Exactly solvable pieces for the spin-1/2 Heisenberg model on a six-coordinated hexagonal net, J = (1/2, 1/2, 1)

Spins 1/2 sit on an infinite six-coordinated hexagonal net. Its 3D cell has six sites (A1 to A6), and A2(−1,−1,0) is A2 shifted by (−1,−1,0) cells. Each cell's 18 bonds form three symmetry classes:
class 1, J₁ = 1/2: A1–A2, A1–A2(−1,−1,0), A3–A6, A3–A6(1,0,0), A4–A5, A4–A5(0,1,0) (making chains)
class 2, J₂ = 1/2: A1–A1(1,1,0), A2–A2(1,1,0), A3–A3(1,0,0), A4–A4(0,1,0), A5–A5(0,1,0), A6–A6(1,0,0) (making chains)
class 3, J₃ = 1: A1–A3, A1–A3(0,−1,0), A2–A4, A2–A4(1,0,0), A5–A6(1,0,1), A5–A6(0,−1,1) (making chains)
H = Σ J Sᵢ·Sⱼ counts each bond once, with ħ = 1. Bound the ground-state energy per site, e.

Decimal bounds are rounded outwards (lower ones down, upper ones up). Gaps and percentages come from the printed numbers.

Let cₖ be the mean of ⟨S·S⟩ over class k. The classes have 1, 1 and 1 bonds per site, so e = (1/2)c₁ + (1/2)c₂ + c₃. An operator inequality on a small piece, averaged over its symmetry copies, constrains c₁, c₂ and c₃ in any state. Minimizing e under such constraints gives a lower bound. A piece's sites are numbered as listed, and a sum of spins shares its letter with its quantum number.

Single bonds allow −3/4 ≤ c₁, c₂, c₃ ≤ 1/4, so e ≥ −3/2, with the optimum c = (−3/4, −3/4, −3/4).

Stars.
(a) On the four-arm star {A1, A2, A3, A3(0,−1,0), A2(−1,−1,0)}, K = S₂+S₃+S₄+S₅ and T = S₁+K give S₁·K = (1/2)T(T+1) − (1/2)K(K+1) − 3/8, with minimum −3/2 at (K, T) = (2, 3/2) (next −1 at (1, 1/2), then 0 at (0, 1/2)). Its bonds 1–2, 1–5 (class 1) and 1–3, 1–4 (class 3) give 2c₁ + 2c₃ ≥ −3/2, which the last optimum's −3 violates.
(b) The four-arm star {A1, A3, A3(0,−1,0), A1(1,1,0), A1(−1,−1,0)} has the levels of (a). Its bonds 1–4, 1–5 (class 2) and 1–2, 1–3 (class 3) give 2c₂ + 2c₃ ≥ −3/2, which the last optimum's −3 violates.
By (a) and (b), e = (1/4)(2c₁ + 2c₃) + (1/4)(2c₂ + 2c₃) ≥ −3/8 − 3/8 = −3/4, now at c = (−1/4, −1/4, −1/2).

Simplices.
(c) On the triangle {A1, A2, A1(1,1,0)}, T = S₁+S₂+S₃ gives S₁·S₂ + S₁·S₃ + S₂·S₃ = (1/2)T(T+1) − 9/8, with minimum −3/4 at T = 1/2 (next 3/4 at 3/2). Its bonds 1–2, 2–3 (class 1) and 1–3 (class 2) give 2c₁ + c₂ ≥ −3/4, which the last optimum's −3/4 just meets.
They gain nothing, as c = (−1/4, −1/4, −1/2) still satisfies the one inequality kept for these pieces.

Complete multipartite pieces gain nothing, as c = (−1/4, −1/4, −1/2) still satisfies both inequalities kept for these pieces: 2c₁ + 2c₂ ≥ −2, from equal weights on the square {A1, A2, A1(1,1,0), A2(−1,−1,0)} (opposite corners first); and 2c₂ + 2c₃ ≥ −2, from equal weights on the square {A1, A3(1,0,0), A3, A1(1,1,0)} (opposite corners first).

Pieces with weighted inner bonds.
(d) On the 5-site piece {A1, A3, A3(0,−1,0), A2, A1(1,1,0)}, K = S₄+S₅, L = S₂+S₃+K and T = S₁+L give 2S₁·L + S₄·S₅ = T(T+1) − L(L+1) + (1/2)K(K+1) − 3/2, with minimum −11/4 at (K, L, T) = (0, 1, 1/2) and (1, 2, 3/2) (next −7/4 at (1, 1, 1/2)). Its bonds 1–4, 4–5 (class 1), 1–5 (class 2) and 1–2, 1–3 (class 3), counted with their weights, give 3c₁ + 2c₂ + 4c₃ ≥ −11/4, which the last optimum's −13/4 violates.
The new optimum also rests on a piece of an earlier kind.
(e) On the two-arm star {A1, A3, A3(0,−1,0)}, K = S₂+S₃ and T = S₁+K give S₁·K = (1/2)T(T+1) − (1/2)K(K+1) − 3/8, with minimum −1 at (K, T) = (1, 1/2) (next 0 at (0, 1/2), then 1/2 at (1, 3/2)). Its two bonds of class 3 give 2c₃ ≥ −1, which the last optimum's −1 just meets.
By (e), (b) and (d), e = (1/12)(2c₃) + (1/12)(2c₂ + 2c₃) + (1/6)(3c₁ + 2c₂ + 4c₃) ≥ −1/12 − 1/8 − 11/24 = −2/3, now at c = (−1/12, −1/4, −1/2).

Trial states give upper bounds.
Point the spins in a plane, with A1 at 0°, A2 at 195°, A3 at 225°, A4 at 45°, A5 at 180°, A6 at 75°, and turn them by 300°, 90° and 0° per cell along the three axes. Then c₁ = (1/12)cos 135° + (1/12)cos 150° + (1/12)cos 165°, c₂ = (1/12)cos 30° + (1/12)cos 60° + (1/12)cos 90° and c₃ = (1/12)cos 135° + (1/12)cos 150° + (1/12)cos 165°, so e ≤ −0.2604.
Put A2, A3 and A5 down and A1, A4 and A6 up in every cell. Then 6 of 6, 0 of 6 and 6 of 6 bonds are antiparallel, so c = (−1/4, 1/4, −1/4) and e ≤ −1/4 = −0.25.
On each antiparallel bond of class 3, with i up and j down, now apply exp(−2iθ SˣᵢSʸⱼ), and write s = sin θ, u = cos θ. These gates commute, and a partner of spin S shortens a site's mean spin by u^(2S). Summing 2S over a site's partners gives m = 2. With g = uᵐ⁻¹, a gated bond's ⟨S·S⟩ is multiplied by gᵢgⱼ + s(gᵢ + gⱼ), and any other's by u^(2S) for each partner that its ends don't share:
  c₁ = −(1/4)u⁴
  c₂ = (1/4)u⁴
  c₃ = −(1/4)u² − (1/2)su
At s = 0.53, c ≈ (−0.12928, 0.12928, −0.40449) and e ≤ −0.4044.
Or isolate the bonds {A1, A3}, {A2, A4} and {A5, A6(0,−1,1)}, repeated in every cell. Rotation-averaged ground states make all other bonds vanish. So e ≤ (−3 × 3/4)/6 = −3/8 = −0.375.

Each row keeps the pieces above it, except in the last column. Gaps run from the exact fractions above to the −0.4044 of the gated state, relative to its magnitude.
pieces added | inequalities kept for these pieces (the strongest for each left side) | e ≥ | gap | e ≥ from these and single bonds
single bonds | 6 | −1.5000 | 271% | −1.5000
stars | 16 | −0.7500 | 85% | −0.7500
simplices | 1 | −0.7500 | 85% | −1.1250
complete multipartite pieces | 2 | −0.7500 | 85% | −1.2500
pieces with weighted inner bonds | 32 | −0.6667 | 65% | −0.7273
The last column also rests on:
  −4c₁ + c₂ ≥ −3/4, from weights 1 (2–3) and −2 (1–2, 1–3) on the triangle {A1, A2, A2(−1,−1,0)}
  for simplices, e = (1/4)c₂ + c₃ + (1/4)(2c₁ + c₂) ≥ −3/16 − 3/4 − 3/16 = −9/8
  for complete multipartite pieces, e = c₃ + (1/4)(2c₁ + 2c₂) ≥ −3/4 − 1/2 = −5/4
  for pieces with weighted inner bonds, e = (1/11)c₃ + (1/22)(−4c₁ + c₂) + (5/22)(3c₁ + 2c₂ + 4c₃) ≥ −3/44 − 3/88 − 5/8 = −8/11
Of the inequalities kept in all rows together, 43 aren't printed above, as no bound in the table needs them.

So −0.6667 ≤ e ≤ −0.4044. The gated state leaves slack 0.1910 in (e), 0.9496 in (b) and 1.0028 in (d). Multiplied by 1/12, 1/12 and 1/6, that is 6%, 30% and 64% of the gap of 0.2623. With e ≤ −0.4044, single bonds and the lettered inequalities force c₁ ≥ −0.481; c₂ ≥ −0.711; −0.500 ≤ c₃ ≤ −0.039.

Varying J₁ alone also uses:
  4c₁ + c₂ + 4c₃ ≥ −11/4, from weights 2 (1–2, 1–3, 1–4, 1–5) and 1 (4–5) on the 5-site piece {A1, A3, A3(0,−1,0), A2, A2(−1,−1,0)}
  6c₁ + 4c₂ + 4c₃ ≥ −7/2, from weights 2 (1–2, 1–3, 1–4, 1–5, 1–6, 1–7) and 1 (4–5, 6–7) on the 7-site piece {A1, A3, A3(0,−1,0), A2, A1(1,1,0), A1(−1,−1,0), A2(−1,−1,0)}
The bound is then a broken line:
J₁ | optimal c | e ≥
0 to 3/4 | (−1/12, −1/4, −1/2) | −5/8 − (1/12)J₁
3/4 to 7/6 | (−3/20, −3/20, −1/2) | −23/40 − (3/20)J₁
7/6 to 3/2 | (−3/8, 0, −5/16) | −5/16 − (3/8)J₁
3/2 to 2 | (−1/2, 1/4, −1/4) | −1/8 − (1/2)J₁